Quantum Max Cut on a graph with 10 vertices and 13 edges

On 10 qubits, hᵢⱼ = (1 − SWAPᵢⱼ)/2 projects on a singlet. Bound the top eigenvalue λ of Σ hᵢⱼ over the 13 edges 1–2, 1–7, 2–3, 3–4, 4–5, 4–9, 5–6, 5–10, 6–7, 7–8, 8–9, 8–10, 9–10.

Bounds are rounded outwards (lower ones down, upper ones up). Percentages come from the printed bounds, and the share of λ that the matching achieves is rounded down.

Any state's score bounds λ from below. A maximum cut, {1,3,4,6,8,10} | {2,5,7,9}, misses 3–4, 8–10, and scores 11/2 as a product state. Singlets on the matching 1–2, 3–4, 5–10, 6–7, 8–9 leave 1/4 on the other edges, and score 5 + 8/4 = 7.

From above, a star of d edges has Σh ≤ (d+1)/2, so the positive parts of 2⟨h⟩ − 1 form a fractional matching. Its dual, yᵢ + yⱼ ≥ 1 with y = 1/2 on every vertex, gives λ ≤ (13 + 5)/2 = 9.

Squares of Hermitian operators are nonnegative, and expand by h² = h and {hᵢⱼ, hᵢₖ} = (hᵢⱼ + hᵢₖ − hⱼₖ)/2.
  (3 − 2(h₁,₂ + h₂,₃))² = 9 − 6(h₁,₂ + h₂,₃) − 2h₁,₃, weight 28
  (5 − 3(h₃,₄ + h₄,₉) − h₄,₅)² = 25 − 15(h₃,₄ + h₄,₉) − 6h₄,₅ − 1.5(h₃,₅ + h₅,₉) − 4.5h₃,₉, weight 11
  (7 − 2h₄,₅ − 4(h₅,₆ + h₅,₁₀))² = 49 − 16h₄,₅ − 28(h₅,₆ + h₅,₁₀) − 4(h₄,₆ + h₄,₁₀) − 8h₆,₁₀, weight 6
  (2 − (h₁,₇ + h₆,₇ + h₇,₈))² = 4 − 2(h₁,₇ + h₆,₇ + h₇,₈) − 0.5(h₁,₆ + h₁,₈ + h₆,₈), weight 84
  (3 − 2(h₈,₉ + h₈,₁₀ + h₉,₁₀))² = 9 − 6(h₈,₉ + h₈,₁₀ + h₉,₁₀), weight 28
The weighted sum is ≥ 0, with constant 28×9 + 11×25 + 6×49 + 84×4 + 28×9 = 1409. Dropping non-edges, each coefficient of −h should reach 168:
  1–2: 28×6 = 168
  1–7: 84×2 = 168
  2–3: 28×6 = 168
  3–4: 11×15 = 165, short by 3
  4–5: 11×6 + 6×16 = 162, short by 6
  4–9: 11×15 = 165, short by 3
  5–6: 6×28 = 168
  5–10: 6×28 = 168
  6–7: 84×2 = 168
  7–8: 84×2 = 168
  8–9: 28×6 = 168
  8–10: 28×6 = 168
  9–10: 28×6 = 168
Since h ≤ 1, λ ≤ (1409 + 12)/168 < 8.4584.

Diagonalization certifies 7.84058 ≤ λ ≤ 7.84059. Measured from the lower end, the stars are 15% off and these squares 7.9%. At level k of a hierarchy, a semidefinite program finds the best sum of squares of degree-k polynomials in Paulis or swaps:
  Pauli level 1 (45 moments): λ ≤ 11.1324, 42% off
  swap level 1 (675 moments, 0.1 s): λ ≤ 8.0573, 2.8% off
  Pauli level 2 (675 moments, 0.3 s): λ ≤ 7.9073, 0.85% off
  swap level 1 plus products of two edges (1898 moments, 3 s): λ ≤ 7.84059, <0.001% off

Uncertified ⟨h⟩ at swap level 1 (in brackets, the top eigenstate): 0.75 (0.87) on 1–2, 0.59 (0.45) on 1–7, 0.67 (0.51) on 2–3, 0.70 (0.77) on 3–4, 0.53 (0.53) on 4–5, 0.66 (0.57) on 4–9, 0.69 (0.72) on 5–6, 0.68 (0.64) on 5–10, 0.61 (0.54) on 6–7, 0.70 (0.82) on 7–8, 0.51 (0.48) on 8–9, 0.35 (0.23) on 8–10, 0.60 (0.69) on 9–10.

Total spin 5 scores 0. For each lower total spin S, the top eigenvalue, and its bound from swap level 1 with ⟨hS²⟩ = S(S+1)⟨h⟩ imposed:
  S = 4, irrep [9,1], dimension 10 − 1 = 9: 2.602; bound 2.645
  S = 3, irrep [8,2], dimension 45 − 10 = 35: 4.828; bound 5.029
  S = 2, irrep [7,3], dimension 120 − 45 = 75: 6.434; bound 6.779
  S = 1, irrep [6,4], dimension 210 − 120 = 90: 7.637; bound 7.858
  S = 0, irrep [5,5], dimension 252 − 210 = 42: 7.841; bound 7.993
Only S = 0 and 1 have bounds reaching λ.

By the printed squares alone, the matching achieves 7/8.4584 ≥ 82.7% of λ.